Band bottom of a centred rectangular array of quantum dots with plane group c2mm

A particle in the infinite continuum has H = −∇²/(4π²) + V. The cell is spanned by perpendicular vectors of lengths 1 and 1.5, with the extra translation (1/2, 1/2). With centres in fractional coordinates, V = −30 in discs of radius 0.07 centred at (0.15, 0.15), (0.15, 0.85), (0.35, 0.35) and (0.35, 0.65); V = −30 in discs of radius 0.05 centred at (0, 0.3) and (0, 0.7); and V = 0 elsewhere. Bound its least energy E₀.

Bounds are rounded outwards (lower ones down, upper ones up), and each term in a sum's upper bound is rounded up. Percentage widths come from the printed numbers.

The discs fill f = 8×π×0.07²/1.5 ≈ 0.0821003 and 4×π×0.05²/1.5 ≈ 0.020944 of the cell. So ⟨V⟩ ≈ −3.0913, its variance is σ² ≈ 83.184, and −30 ≤ E₀ ≤ −3.09. Wave vectors are listed in the reciprocal basis, so exp(2πi G·r) is periodic for integers G = (h, j) with h + j even, and |G|² = h² + (4/9)j². The ground state is periodic, and every wave but the constant has kinetic energy t = |G|² ≥ 13/9. Temple's bound fails, since 13/9 − 30 doesn't exceed ⟨V⟩. Capping all those t at 13/9 lowers H to 13/9 + V minus 13/9 times the projector on the constant. So E is a lower bound if 13/9 + V − E is positive, with harmonic mean at least 13/9. At E = −28.72 that mean is 1/(0.0821003/(13/9 − 1.28) + 0.020944/(13/9 − 1.28) + 0.8969557/(13/9 + 28.72)) ≈ 1.524.

The Fourier coefficients are V(G) = Σ V f F S, where F = 2J₁(x)/x at x = 2π|G| × radius, and S is the mean of exp(−2πi G·r) over the centres. Let w sum |V(G)|² over a set of equivalent G, so that by Parseval the w total σ². Off the constant, H ≥ t − 30, so by the Schur complement any E below −257/9 with Σ w/(t − 30 − E) ≤ ⟨V⟩ − E is a lower bound. Try E = −28.7, with F and w calculated from unrounded values:

G | count | t | x | F | S | w | w/(t − 1.3) ≤
(1, 1) | 4 | 13/9 | 0.53, 0.38 | 0.965, 0.982 | 0.345, −0.309 | 1.5919 | 11.021
(0, 2) | 2 | 16/9 | 0.59, 0.42 | 0.958, 0.978 | −0.309, −0.809 | 3.007 | 6.294
(2, 0) | 2 | 4 | 0.88, 0.63 | 0.906, 0.951 | −0.309, 1 | 0.0169 | 0.007
(1, 3) | 4 | 5 | 0.98, 0.70 | 0.884, 0.940 | −0.559, 0.809 | 2.1867 | 0.591
(2, 2) | 4 | 52/9 | 1.06, 0.76 | 0.867, 0.930 | 0.095, −0.809 | 0.290 | 0.065
(0, 4) | 2 | 64/9 | 1.17, 0.84 | 0.838, 0.915 | −0.809, 0.309 | 4.449 | 0.766
(3, 1) | 4 | 85/9 | 1.35, 0.97 | 0.788, 0.888 | −0.559, −0.309 | 6.329 | 0.778
(2, 4) | 4 | 100/9 | 1.47, 1.05 | 0.754, 0.869 | 0.25, 0.309 | 1.60 | 0.164

The remaining 63.71, or 77% of σ², has t ≥ 109/9 and adds at most 5.894. The total, 25.580, is under ⟨V⟩ − E ≥ 25.608, so E₀ ≥ −28.7, which beats −28.72.

Now keep all waves below t = Λ, and write [g] for a function's matrix in them. Schur's bound subtracts ([V²] − [V]²)/(Λ − 30 − E) from [V]. Capping the kinetic energy at Λ replaces [V] by [1/(Λ + V − E)]⁻¹ − Λ + E, since a positive g is at least [1/g]⁻¹. Either way, E is a lower bound if t plus that matrix has no eigenvalue below E.

waves | Λ | Ritz (upper) | Schur | capped | width/(⟨V⟩ − E₀) | time
1 | 13/9 | −3.09 | −31.49 | −28.72 | 199% | 6 ms
7 | 4 | −4.86 | −31.69 | −26.60 | 169% | 8 ms
23 | 100/9 | −8.29 | −29.19 | −21.94 | 106% | 10 ms
69 | 277/9 | −14.19 | −21.03 | −17.56 | 26% | 19 ms
201 | 85 | −15.87 | −16.45 | −16.35 | 3.7% | 0.1 s
597 | 256 | −15.978 | −16.076 | −16.070 | 0.71% | 0.9 s

So −16.070 ≤ E₀ ≤ −15.978. The table's percentages take ⟨V⟩ − E₀ as 12.8867. From 69 waves on, the width falls about as Λ^−1.7. The Ritz state has kinetic energy 8.7, and 82% and 0.011% of its weight in the two sets of discs, which fill 8.2% and 2.1%.

Second-order perturbation theory has Σw/t ≈ 1.102 + 1.691 + 0.004 + 0.437 + 0.050 + 0.626 + 0.670 + 0.144, plus at most 5.261. Its energy, in [−13.08, −7.81], is provably too high.

At other strengths:

V scaled by | ⟨V⟩ | capped, one wave | E₀ from 201 waves
−1 | 3.09 | 0.14 | [0.772, 0.793]
0.25 | −0.77 | −6.24 | [−1.470, −1.444]
1 | −3.09 | −28.72 | [−16.35, −15.87]
4 | −12.37 | −118.71 | [−101.4, −98.7]